Temple's bound for LiH₇⁹⁺ as a centred heptagon

Nucleus 1 (charge 3) is at (0,0,0); nuclei 2–8 (charge 1) are at height z = 0, 2 from the z axis, at azimuths 0°, 360/7°, …, 2160/7°. They are held fixed. An electron in ℝ³, at distances r₁, …, r₈ from them, has H = −½Δ − 3/r₁ − 1/r₂ − … − 1/r₈ in atomic units. We enclose its ground energy E from a trial function's mean ⟨H⟩ and variance σ².

Bounds are rounded outwards (lower ones down, upper ones up), and gaps come from the printed numbers. Each basis's ⟨H⟩ and Eckart's numerator are rounded up, and ρ and Eckart's denominator down.

The point group D₇h makes the sites within {2–8} equivalent. The distances, which the sums use unrounded, are
site | to 1 | to 2 | to 3 | to 4 | to 5 | to 6 | to 7 | to 8 | others' charge/distance, summed | ⟨H⟩ in its 1s orbital
1 | 0 | 2 | 2 | 2 | 2 | 2 | 2 | 2 | 3.50 | −8.00
2 | 2 | 0 | 1.74 | 3.13 | 3.90 | 3.90 | 3.13 | 1.74 | 3.80 | −4.12

The ground state has no node, so the group leaves it unchanged, and all trial functions below are invariant too. If ρ is at most the next level of that symmetry, then ⟨(H−E)(H−ρ)⟩ ≥ 0, so E ≥ ⟨H⟩ − σ²/(ρ − ⟨H⟩) once ⟨H⟩ < ρ. Birman–Schwinger with N Sturmian shells on each of the 8 sites and a bounded tail certifies these floors under the first three such levels:
N | lowest | second | third | time
2 | −14.3 | −8.06 | −7.38 | 20 ms
4 | −9.74 | −5.33 | −4.28 | 20 ms
6 | −8.56 | −4.87 | −3.59 | 20 ms
8 | −8.25 | −4.75 | −3.40 | 30 ms
12 | −8.09 | −4.69 | −3.31 | 0.1 s
20 | −8.024 | −4.663 | −3.285 | 7.8 s
So take ρ = −4.67.

As a first trial function u, add up
2e^(−0.8r₁²) + 10e^(−4r₁²) + 8e^(−25r₁²).
With T = −½Δ and V = T − H, normalized u has ⟨T⟩ = 4.67, ⟨V⟩ = 12.62, ‖Tu‖² = 77.6, 2⟨Tu,Vu⟩ = 227.5 and ⟨V²⟩ = 233.4. So ⟨H⟩ is in [−7.95, −7.94] and σ² = ‖Hu‖² − ⟨H⟩² ≈ 77.6 − 227.5 + 233.4 − 63.1, from unrounded integrals, is at most 20.6, which gives E ≥ −7.95 − 20.6/3.27 ≥ −14.3.

Now give each site Gaussians with exponents 0.2×2.5ʲ, j = 0–31 for s, 1–10 for p, 1–6 for d and 2–4 for f, and keep their combinations of that symmetry; the interval integrals take 14 s. Temple uses the Ritz vector, and Lehmann's bound is Temple's maximized over the basis, which grows in j or in angular momentum, whichever gives the smaller σ². The split is the percentage of σ² within 0.04 of a site, from 0.04 to 0.4, and beyond 0.4 (uncertified).
basis | size | ⟨H⟩ | σ² ≤ | split | Temple | Lehmann | its gap/(−E)
s, j≤3 | 8 | −7.565 | 20.1 | 38/54/8 | −14.51 | −8.93 | 17%
s, j≤6 | 14 | −7.987 | 15.2 | 87/13/<1 | −12.57 | −8.64 | 8.2%
s, j≤10 | 22 | −8.000 | 3.07 | 99/1/<1 | −8.93 | −8.37 | 4.6%
s, j≤15 | 32 | −8.0004 | 0.331 | 97/<1/3 | −8.100 | −8.088 | 1.1%
s, j≤20 | 42 | −8.0004 | 0.0434 | 76/2/22 | −8.014 | −8.013 | 0.16%
s, j≤25 | 52 | −8.00049 | 0.0141 | 26/5/69 | −8.0048 | −8.0038 | 0.041%
s, j≤31 | 64 | −8.00049 | 0.0110 | 5/7/88 | −8.0038 | −8.0029 | 0.030%
sp, j≤31 | 74 | −8.00115 | 0.00803 | 6/9/85 | −8.0036 | −8.0028 | 0.021%
spd, j≤31 | 92 | −8.001874 | 0.000516 | 43/9/48 | −8.00203 | −8.00202 | 0.0018%
spdf, j≤31 | 98 | −8.001875 | 0.000505 | 44/9/47 | −8.00203 | −8.00202 | 0.0018%
In the last row Temple's bound is 0.000505/3.33 ≈ 0.00015 under ⟨H⟩, and beats the Sturmian floor −8.024.

Raising the top exponent from 1907 to 186265 divides σ² by 9.3 and lifts Temple's bound by 0.83, while the unrounded ⟨H⟩ moves by 6×10⁻⁵. A missing cusp costs variance in proportion to (charge × ψ)² at the site. The best ψ has |ψ| = 2.9 at {1} and |ψ| = 0.014 at {2–8}, which, counting every site, predicts shares of 100% and <1%; within 0.04 of the sites, the row s, j≤10 has 100% and <1%. In the row s, j≤6, Lehmann's vector cuts Temple's error, measured from −8.001875, 7.2-fold although only 21% of it is the wanted state; 77% is the last row's second Ritz state, at −4.66.

Leaving out some of the 98 functions moves the two unrounded bounds as follows:
left out | ⟨H⟩ rises by | Lehmann falls by
j>10 | 6.1×10⁻⁵ | 0.12
exponents up to 0.5 | 0.00041 | 0.00025
p | 3.3×10⁻⁵ | 7.7×10⁻⁵
d | 0.00068 | 0.00070
f | 1.0×10⁻⁶ | 2.6×10⁻⁶
those on {1} | 1.8 | 0.38
those on {2–8} | 0.00023 | 0.00021

The second level's floor from N = 2, −8.06, is under E itself and can't serve as ρ. With ρ = −5.33 from N = 4, Temple's last gap would be 0.00019 in place of 0.00015. Lehmann's method with two levels under ρ = −3.29 gives E ≥ −8.00198. Its floor for the second level of this symmetry, with the second Ritz value, puts that level in [−4.65594, −4.65563], which is [3.34593, 3.34635] above E. By Eckart's inequality, at most (⟨H⟩ − E)/(ρ − E) ≤ 0.00011/3.33 ≤ 3.4×10⁻⁵ of the last Ritz vector's squared norm lies outside the true state. Altogether −8.00198 ≤ E ≤ −8.001875.